Two-sided bounds on the ionization energies of H₃GeF

H₃GeF has Ge–F in that order along the threefold axis z, and one H in the yz plane. It has Ge–H = 1.54 Å, Ge–F = 1.75 Å and ∠HGeF = 107°. Ĥ is the Coulomb Hamiltonian of 6 electrons (38 more are frozen) in 9 orbitals: 10a₁² 6e⁴ of Hartree–Fock (RHF) in cc-pVDZ, and the span of their 6 most occupied MP2 natural virtuals. Its rounded integrals define a finite-basis problem, not the continuum one. Energies are in eV, with totals counted from E(RHF) = −2176.543 Eh. The Fock levels are 10a₁ −16.28 (59% on F), 6e −13.17 (59% on H), 11a₁ 11.06 (57% on H), 7e 12.16 (59% on Ge), 12a₁ 15.32 (76% on Ge) and 8e 17.53. Percentages are uncertified weights of orbitals on sets of like atoms and, below, of vectors in excitations i → a of the RHF determinant (only the largest are listed).

ψ is the lowest of 1292 ¹A′ states (in Cs). Bound the vertical ionization energies I₁ ≤ I₂ ≤ …, counted within each symmetry, to ²A″ and ²A′ states of H₃GeF⁺ in the same orbitals, with trial spaces of up to n + 1 holes and n particles (1h, 2h1p, …) and sharp floors under higher levels. Bounds are rounded outwards. Widths are taken from the printed bounds; other table entries, intermediate steps and diagnostics use unrounded values.

As exceptions, the intervals for I + ε and comparisons between bounds come from the printed numbers. In the tables, the Ritz value θ₁ is an upper bound, and so is rounded up.

A converged Temple bound fixes ψ's energy at −1.1904. Counted from there, Ritz values θ_j are upper bounds on I_j. Let W be the Gram matrix of their residuals, with W₁₁ = σ₁². Let β_m be level m + 1, rounded down after an untimed diagonalization and proved by a Cholesky factorization, so that I_(m+1) ≥ β_m. If θ_m < β_m, the eigenvalues of the m×m matrix θ_j δ_jk − W_jk/√((β_m − θ_j)(β_m − θ_k)) are lower bounds on I₁ to I_m (Lehmann; Temple for m = 1).

²A″ has 936 states, beginning with 95% 6e hole, 55% 6e² → 11a₁, 47% 6e² → 11a₁ and 69% 6e² → 7e, and β₁ = 26.64, β₂ = 27.60 and β₃ = 28.68. The bare 6e hole has θ = 13.172 + 1.190, and 27% of its variance is from 2h1p terms; its largest part is 22% 10a₁² 6e → 12a₁². At 4h3p, θ₁ = 12.987, θ₂ = 26.659, W₁₁ = 0.4711, W₂₂ = 0.7215 and |W₁₂| = 0.02015. Temple gives I₁ ≥ 12.987 − 0.4711/(26.64 − 12.987) ≈ 12.95. For m = 2 the diagonal is 12.987 − 0.4711/14.613 = 12.95 and 26.659 − 0.7215/0.941 = 25.89, and the coupling 0.02015/√(14.613×0.941) = 0.00543, so I₁ ≥ 12.95 and I₂ ≥ 25.89.
space | size | ms | θ₁ | σ₁ | I₁ ≥ (m = 1) | I₁ ≥ (m = 2) | I₁ ≥ (m = 3) | I₂ without β₁
1h | 1 | 1 | 14.37 | 6.69 | 10.71 | – | – | –
2h1p | 27 | 3 | 13.74 | 5.60 | 11.31 | – | −320 | [−2.12, 27.66]
3h2p | 178 | 6 | 13.02 | 1.41 | 12.86 | −5.66 | 5.61 | [12.89, 27.06]
4h3p | 520 | 22 | 12.988 | 0.686 | 12.952 | 12.955 | 12.957 | [26.30, 26.66]
5h4p | 834 | 100 | 12.9817 | 0.0925 | 12.9810 | 12.9810 | 12.9811 | [26.607, 26.650]
At 2h1p, m = 3 is 140 times looser than Temple.

²A′ has 954 states, beginning with 95% 6e hole, 93% 10a₁ hole, 55% 6e² → 11a₁ and 53% 6e² → 7e, and β₁ = 15.72, β₂ = 26.64 and β₃ = 28.09. The bare 6e hole has θ = 13.172 + 1.190, and 27% of its variance is from 2h1p terms; its largest part is 22% 10a₁² 6e → 12a₁². At 3h2p, Temple gives I₁ ≥ 13.013 − 1.414²/(15.72 − 13.013) ≈ 12.27.
space | size | ms | θ₁ | σ₁ | I₁ ≥ (m = 1) | I₁ ≥ (m = 2) | I₁ ≥ (m = 3) | I₂ without β₁
1h | 2 | 3 | 14.37 | 6.69 | −18.63 | 10.71 | – | [11.81, 17.47]
2h1p | 30 | 4 | 13.74 | 5.60 | −2.06 | 11.31 | −42.19 | [13.61, 16.48]
3h2p | 182 | 7 | 13.02 | 1.41 | 12.27 | 12.86 | 9.82 | [15.49, 15.78]
4h3p | 530 | 34 | 12.988 | 0.686 | 12.814 | 12.952 | 12.956 | [15.690, 15.728]
5h4p | 846 | 110 | 12.9817 | 0.0925 | 12.9785 | 12.9810 | 12.9811 | [15.7198, 15.7216]
At 1h, m = 2 is 9.0 times as tight as Temple. At 3h2p, m = 3 is 4.3 times looser than Temple.

The best bounds, including those from β, compare with Koopmans' theorem (ε is the Fock level, as rounded) as follows, for the distinct tabulated levels enclosed to within 2 eV:
state | largest part | I | width/I | Koopmans' −ε | I + ε
1 ²A″ | 95% 6e hole | [12.9811, 12.9817] | 0.0046% | 13.17 | [−0.1889, −0.1883]
2 ²A′ | 93% 10a₁ hole | [15.72, 15.7216] | 0.010% | 16.28 | [−0.5600, −0.5584]
2 ²A″ | 55% 6e² → 11a₁ | [26.64, 26.650] | 0.038% | – | –